A spin glass with local fields on the triangular lattice, repeating every 20 sites

The infinite triangular lattice consists of the integer points (x, y), with metric R² = x² + xy + y². Spins σ = ±1 have H = −Σ J σσ′ − Σ η σ, with bonds on the pairs at R² = 1. The couplings have periods (5,0) and (0,4). Counting x from 0 along each row, the rows y = 0 to 3 of a cell are abcde, fghij, klmno, pqrst. Two letters name a bond, which may cross into the next cell. Unless listed, J = 1 and η = 0.

Sample 1: J = −1 on ap, bf, br, ch, de, di, dt, ej, fj, hm, kl, no; η = −1 on i, l, m; η = 1 on a; η = −2 on b, k, o; η = 2 on f.
Sample 2: J = −1 on bq, cr, dh, ds, ep, gh, im, mn, mr, no, nr, os; η = −1 on e, l, t; η = −2 on b, p, r; η = 2 on d, f, n.
Sample 3: J = −1 on bf, et, ko, mq, nr, pq; η = 1 on d, o; η = −2 on e, r, s; η = 2 on a.
Sample 4: J = −1 on ae, aq, bc, bf, cd, cg, dt, hi, ij, im, in, kp; η = 1 on h, o, t; η = −2 on f, n; η = 2 on d, q.

Bound each sample's ground-state energy per cell, E₀, over all configurations of the infinite lattice.

Per cell, E = −S + 2W, where S is the sum of the strengths |J| and |η|, and W is that sum over the broken (positive) terms. A loop with a negative product of J, or a path [a…b] with a negative product of J and its two end fields, must break one of these terms. If such loops and paths are weighted so that those through each term add to at most its strength, their total weight is at most W. Those tried here repeat no letter, paths have at most 6 terms, and loops must close in the infinite lattice.

Sample 1 has S = 72. Its shortest candidates have 3 terms ([ab], [fk], [fo], [kl], abf, aej, aep, afj, apq, bcr, bfg, bqr, cdh, cgh, dhi, dst, eij, fjo, gkl, him, hlm, jno, klp, nos), and the best weights give W ≥ 14. Breaking ab, af, ap, bf, br, ch, ds, ej, fk, fo, hi, hl, kl, no in every cell would pay for these, but gives cdts no break. Allowing up to 4, 5 terms (79, 228 candidates) gives 29/2, 15.
The certificate puts weight 1 on afj, apq, bfg, bcr, cgh, dhi, eij, gkl, hlm, jno, [ab], [fk], [fo], cdts, detos. So E₀ ≥ −72 + 2·15 = −42.
Setting σ = +1 only on d, f breaks af, ap, br, cd, ch, dh, ds, ej, fg, fk, fo, hm, kl, no, a (a single letter is a field), so W = 15 and E₀ = −42. The shortest loops and paths proved 93% of W. A ground state can break terms with spare strength only at zero density, and here these are ae, bq, ep, im, in, ko, kp, kt, lp, lq, mn, mq, mr, nr, ns, pt, qr, rs, b, i, k, l, m, o.

Sample 2 has S = 75. Its shortest candidates have 3 terms ([bf], [de], [dt], [ep], abq, aep, bcr, bqr, cdh, cds, cgh, crs, dhi, dst, ept, ghl, him, jno, mnr, mqr, nrs, ost), and the best weights give W ≥ 13. Breaking ab, bf, cd, cr, de, dt, ep, gh, hi, jn, nr, qr, st in every cell would pay for these, but gives ijon no break. Allowing up to 4, 5 terms (75, 263 candidates) gives 15, 16.
The certificate puts weight 1 on abq, aep, bcr, cgh, cds, dhi, mqr, nrs, ost, [bgf], [dtp], [det], [ein], [fkp], ijonm, [bfjn]. So E₀ ≥ −75 + 2·16 = −43.
Setting σ = +1 only on n, s breaks bq, cr, cs, dh, ep, gh, im, in, jn, mr, rs, st, d, f, so W = 16 and E₀ = −43. The shortest loops and paths proved 81% of W. Strength is spare on af, aj, ej, fo, gk, gl, hl, hm, kl, ko, kt, lm, lp, lq, pq, l, r.

Sample 3 has S = 70. Its shortest candidates have 3 terms ([ae], [de], [ds], [os], abf, apq, bfg, det, ept, fko, kot, lmq, lpq, mnr, mqr, nrs), and the best weights give W ≥ 9. Breaking ae, bf, et, ko, mq, nr, os, pq, d in every cell would pay for these, but gives [ape] no break. Allowing up to 4 terms (51 candidates) gives 10.
The certificate puts weight 1 on apq, abf, ept, kot, lmq, mnr, [ae], [ds], [os], [aje]. So E₀ ≥ −70 + 2·10 = −50.
Setting σ = −1 on the whole cell breaks bf, et, ko, mq, nr, pq, a, d, o, so W = 10 and E₀ = −50. The shortest loops and paths proved 90% of W.

Sample 4 has S = 71. Its shortest candidates have 3 terms ([dt], [fo], [no], abf, abq, aej, aep, apq, bcr, bfg, cdh, cds, cgh, det, dhi, dst, eij, klp, kpt), and the best weights give W ≥ 11. Breaking aq, bc, bf, cd, cg, di, dt, ej, ep, kp, o in every cell would pay for these, but gives aetp no break. Allowing up to 4 terms (61 candidates) gives 14.
The certificate puts weight 1 on abq, aep, bfg, bcr, cgh, cds, dhi, det, eij, klp, [fo], [fkt], [nrq], [nmq]. So E₀ ≥ −71 + 2·14 = −43.
Setting σ = −1 only on c, i breaks ae, aq, bf, ch, cr, cs, di, dt, ei, kp, f, n, so W = 14 and E₀ = −43. The shortest loops and paths proved 79% of W.

All this took 0.3 s, with the cell's loops and paths already listed.